Ground-state bootstrap of a pair of double wells

On the whole of ℝ², with ħ = 1, H = p_x² + 0.5p_y² + V and
  V = −2(x² + y²) + 0.5(x⁴ + y⁴) + (x − y)².
Bound the ground energy E₀ on both sides.

Bounds, including derived ones, are rounded outwards (lower ones down, upper ones up). Widths and growth factors come from the printed numbers, and keep two significant digits.

Expanded, V = 0.5x⁴ + 0.5y⁴ − x² − 2xy − y². The ground state is invariant under (x, y) → (−x, −y). The partial derivatives of V are
  V_x = 2x³ − 2x − 2y
  V_y = 2y³ − 2x − 2y
Stationarity, ⟨[H, O]⟩ = 0, gives
  O = xp_x: ⟨p_x²⟩ = ⟨x⁴⟩ − ⟨x²⟩ − ⟨xy⟩
  O = yp_y: ⟨p_y²⟩ = 2⟨y⁴⟩ − 2⟨xy⟩ − 2⟨y²⟩
  O = 0.5xp_y − yp_x: −2⟨x³y⟩ + ⟨xy³⟩ − ⟨x²⟩ + ⟨xy⟩ + 2⟨y²⟩ = 0
So E₀ = ⟨ε⟩, with ε = 1.5x⁴ + 1.5y⁴ − 2x² − 4xy − 2y².

Every state has ⟨O†O⟩ ≥ 0, and the ground state also has ⟨O†[H, O]⟩ ≥ 0, as O cannot lower its energy. For O = ∂_x + W, with a polynomial W, these are ⟨P⟩ ≥ 0 and ⟨N⟩ ≥ 0, where
  P = 0.5xV_x + W² − W_x, N = ½V_xx − 2WV_x + W_x² + 0.5W_y², and likewise in the other variables, with their own ⟨p²⟩ from above as the first term of P.

From below:
  O = ∂_x + 0.9x − 0.7y: P₁ = x⁴ − 0.19x² − 2.26xy + 0.49y² − 0.9
  O = ∂_y − 0.7x + 0.9y: P₂ = 2y⁴ + 0.49x² − 3.26xy − 1.19y² − 0.9
  ε − P₁ − 0.5P₂ = 0.5x⁴ + 0.5y⁴ − 2.055x² − 0.11xy − 1.895y² + 1.35
This equals −2.9 + Σ vᵀGv, where the positive pivots of G's Gaussian elimination show that it is a sum of squares:
  v = (y², x², 1), G = [0.5, 0, −0.9775; 0, 0.5, −1.0575; −0.9775, −1.0575, 4.25], pivots ≈ 0.50, 0.50, 0.10
  v = (y, x), G = [0.06, −0.055; −0.055, 0.06], pivots ≈ 0.060, 0.0096
Hence E₀ ≥ −2.9.

From above:
  O = ∂_x + 1.07x − 0.367y: N₃ = −4.28x⁴ + 1.468x³y + 7.28x² + 2.812xy − 1.468y² + 0.2122445
  O = ∂_y − 0.367x + 1.56y: N₄ = 1.468xy³ − 6.24y⁴ − 1.468x² + 4.772xy + 9.24y² + 0.351489
  −ε − 0.56N₃ − 0.34N₄ = 0.8968x⁴ − 0.82208x³y − 0.49912xy³ + 0.6216y⁴ − 1.57768x² + 0.8028xy − 0.31952y² − 0.23836318
This equals −1.86 + vᵀGv:
  v = (y², xy, x², 1), G = [0.6216, −0.24956, −0.26, −0.15976; −0.24956, 0.52, −0.41104, 0.4014; −0.26, −0.41104, 0.8968, −0.78884; −0.15976, 0.4014, −0.78884, 1.62163682], pivots ≈ 0.62, 0.42, 0.16, 0.053
Hence E₀ ≤ 1.86.

Give weight 1 to x and y and weight 2 to each momentum. Both conditions, for all O up to a total weight, and stationarity, for products of two such O, form a semidefinite program in the moments. Its least and greatest ⟨H⟩ bound E₀, and its duals are checked exactly. The width between the bounds is relative to the zero-point energy, E₀ − min V ≈ 3.38.

constraints | free moments | lower | upper | width | seconds
⟨V⟩ with position moments only | 8 | −4.0001 | none | — | 0.02
weight 2, without ⟨O†[H, O]⟩ ≥ 0 | 7 | −2.73 | none | — | 0.02
weight 2 (8 operators) | 7 | −2.73 | 0.89 | 1.1 | 0.04
weight 3 (16 operators) | 15 | −0.78 | 0.18 | 0.28 | 0.07
weight 4 (30 operators) | 24 | −0.6285 | −0.48 | 0.044 | 0.1
weight 5 (50 operators) | 39 | −0.62104 | −0.577 | 0.013 | 0.7
weight 6 (80 operators) | 55 | −0.6206683 | −0.6190 | 4.9×10⁻⁴ | 2
weight 7 (120 operators) | 79 | −0.62066218 | −0.6206607 | 4.4×10⁻⁷ | 13
weight 8 (175 operators) | 104 | −0.62066215 | −0.62066214 | 3.0×10⁻⁹ | 61

Trial states give E₀ ≤ −0.51 (Hartree product) and E₀ ≤ −0.62066214 (44 oscillator states a variable). The bootstrap's upper bound passes the first at weight 5.

With constraints left out at weight 6, each bound's distance from the opposite end of the best interval, [−0.62066215, −0.62066214], grows by the factor in brackets:

restriction | lower | upper
momenta appear in no product | −0.88 (×42000) | 0.37 (×600)
no O above weight 2 mixes variables | −0.6281 (×1200) | −0.47 (×91)
⟨O†O⟩ only without momenta | −0.620678 (×2.6) | −0.600 (×12)
⟨O†[H, O]⟩ ≥ 0 only to weight 5, stationarity kept | −0.62104 (×61) | −0.577 (×26)
no O of weight 6 acts on x | −0.62079 (×21) | −0.594 (×16)

The same constraints bound other means. The further columns are uncertified.

mean of | certified at weight 6 | a loose optimum at weight 2, without ⟨O†[H, O]⟩ ≥ 0 | Hartree product state
x² | [1.4139, 1.4162] | 2.048 | 1.52
y² | [1.4345, 1.4375] | 1.98 | 1.57
xy | [1.1889, 1.1918] | 1.71 | 1.29
x⁴ | [3.3964, 3.4035] | 4.192 | 3.69
p_x² | [0.7935, 0.7955] | 0.44 | 0.89

The loose optimum has ⟨x⁴⟩/⟨x²⟩² = 1.00, as if |x| took a single value, while the true ratio is in [1.693, 1.703]. O = 0.66x + y − 0.04x³ + 0.03x²y − 0.21xy² has zero mean, ⟨O[H, O]⟩ ≤ 0.3363 and ⟨O²⟩ ≥ 2.1229, so E₁ − E₀ ≤ 0.159 (diagonalization gives 0.108). The variance of y is at least 1.434, so the dipole sum rule makes its polarizability at least 4 × 1.434² ≥ 8.225.